Two-sided bounds on the π ionization energies of silabenzene

Silabenzene, C₅H₆Si, is the planar ring SiH–CH–CH–CH–CH–CH, numbered 1 to 6 in that order. The ring atoms lie on a circle in the yz plane, with z pointing from its centre to Si1 and numbers increasing from +z towards +y, and outside bonds are radial. Its bonds, and their symmetric copies, are Si1–C2 = 1.77, C2–C3 = 1.40, C3–C4 = 1.40, Si–H = 1.48 and C–H = 1.09 Å. Ĥ is the Coulomb Hamiltonian of 6 π electrons (44 more are frozen) in 6 orbitals: π₁² π₂² π₃² of Hartree–Fock (RHF) in cc-pVDZ, and the 3 virtual π combinations closest to the STO-3G space. Its rounded integrals define a finite-basis problem, not the continuum one. Energies are in eV, with totals counted from E(RHF) = −481.729 Eh. The Fock levels are π₁ −12.79 (25% on C4), π₂ −9.37 (28% each on C2 and C6), π₃ −7.62 (33% on Si1), π₄ 5.64 (52% on Si1), π₅ 6.48 (28% each on C3 and C5) and π₆ 11.82 (25% on C4). Percentages are uncertified weights of orbitals on atoms and, below, of vectors in excitations i → a of the RHF determinant (only the largest are listed).

ψ is the lowest of 95 ¹A₁ states (in C₂v). Bound the vertical ionization energies I₁ ≤ I₂ ≤ …, counted within each symmetry, to ²B₁ and ²A₂ states of C₅H₆Si⁺ in the same orbitals, with trial spaces of up to n + 1 holes and n particles (1h, 2h1p, …) and sharp floors under higher levels. Bounds are rounded outwards. Widths are taken from the printed bounds; other table entries, intermediate steps and diagnostics use unrounded values.

As exceptions, the intervals for I + ε and comparisons between bounds come from the printed numbers. In the tables, the Ritz value θ₁ is an upper bound, and so is rounded up.

A converged Temple bound fixes ψ's energy at −1.5796. Counted from there, Ritz values θ_j are upper bounds on I_j. Let W be the Gram matrix of their residuals, with W₁₁ = σ₁². Let β_m be level m + 1, rounded down after an untimed diagonalization and proved by a Cholesky factorization, so that I_(m+1) ≥ β_m. If θ_m < β_m, the eigenvalues of the m×m matrix θ_j δ_jk − W_jk/√((β_m − θ_j)(β_m − θ_k)) are lower bounds on I₁ to I_m (Lehmann; Temple for m = 1).

²B₁ has 108 states, beginning with 91% π₃ hole, 71% π₁ hole, 69% π₃² → π₄ and 42% π₂ π₃ → π₅, and β₁ = 11.57, β₂ = 13.75 and β₃ = 16.19. The bare π₃ hole has θ = 7.620 + 1.580, and 27% of its variance is from 2h1p terms; its largest part is 18% π₁ π₂ π₃ → π₅ π₆. At 3h2p, θ₁ = 7.704, θ₂ = 11.668, W₁₁ = 2.046, W₂₂ = 2.875 and |W₁₂| = 0.1345. Temple gives I₁ ≥ 7.704 − 2.046/(11.57 − 7.704) ≈ 7.17. For m = 2 the diagonal is 7.704 − 2.046/6.046 = 7.37 and 11.668 − 2.875/2.082 = 10.29, and the coupling 0.1345/√(6.046×2.082) = 0.0379, so I₁ ≥ 7.36 and I₂ ≥ 10.28.
space | size | ms | θ₁ | σ₁ | I₁ ≥ (m = 1) | I₁ ≥ (m = 2) | I₁ ≥ (m = 3) | I₂ without β₁
1h | 2 | 0.6 | 9.20 | 5.39 | −3.05 | – | – | ≤ 14.37
2h1p | 16 | 0.5 | 8.62 | 4.61 | 1.43 | −6.54 | −3.55 | [5.72, 12.67]
3h2p | 54 | 0.7 | 7.71 | 1.43 | 7.17 | 7.36 | 5.67 | [10.28, 11.67]
4h3p | 92 | 1 | 7.663 | 0.841 | 7.481 | 7.546 | 7.579 | [11.43, 11.60]
5h4p | 106 | 1 | 7.6476 | 0.112 | 7.6443 | 7.6454 | 7.6460 | [11.5748, 11.5757]
At 4h3p, m = 3 is 2.2 times as tight as Temple. At 3h2p, m = 3 is 3.8 times looser than Temple.

²A₂ has 102 states, beginning with 88% π₂ hole, 47% π₃² → π₅, 38% π₂ π₃ → π₄ and 36% π₂ π₃ → π₄, and β₁ = 14.44, β₂ = 15.95 and β₃ = 16.81. The bare π₂ hole has θ = 9.374 + 1.580, and 35% of its variance is from 2h1p terms; its largest part is 14% π₁ π₃ → π₅. At 2h1p, Temple gives I₁ ≥ 10.082 − 4.339²/(14.44 − 10.082) ≈ 5.76.
space | size | ms | θ₁ | σ₁ | I₁ ≥ (m = 1) | I₁ ≥ (m = 2) | I₁ ≥ (m = 3)
1h | 1 | 0.4 | 10.96 | 5.39 | 2.61 | – | –
2h1p | 14 | 0.4 | 10.09 | 4.34 | 5.76 | – | –
3h2p | 51 | 0.6 | 9.28 | 1.53 | 8.82 | 6.17 | −20.89
4h3p | 88 | 0.9 | 9.222 | 0.760 | 9.110 | 9.135 | 9.144
5h4p | 101 | 1 | 9.2083 | 0.0454 | 9.2078 | 9.2079 | 9.2080
At 4h3p, m = 3 is 1.4 times as tight as Temple. At 3h2p, m = 3 is 66 times looser than Temple.

The best bounds, including those from β, compare with Koopmans' theorem (ε is the Fock level, as rounded) as follows, for the distinct tabulated levels enclosed to within 2 eV:
state | largest part | I | width/I | Koopmans' −ε | I + ε
1 ²B₁ | 91% π₃ hole | [7.6460, 7.6476] | 0.021% | 7.62 | [0.0260, 0.0276]
1 ²A₂ | 88% π₂ hole | [9.2080, 9.2083] | 0.0033% | 9.37 | [−0.1620, −0.1617]
2 ²B₁ | 71% π₁ hole | [11.5748, 11.5757] | 0.0078% | 12.79 | [−1.2152, −1.2143]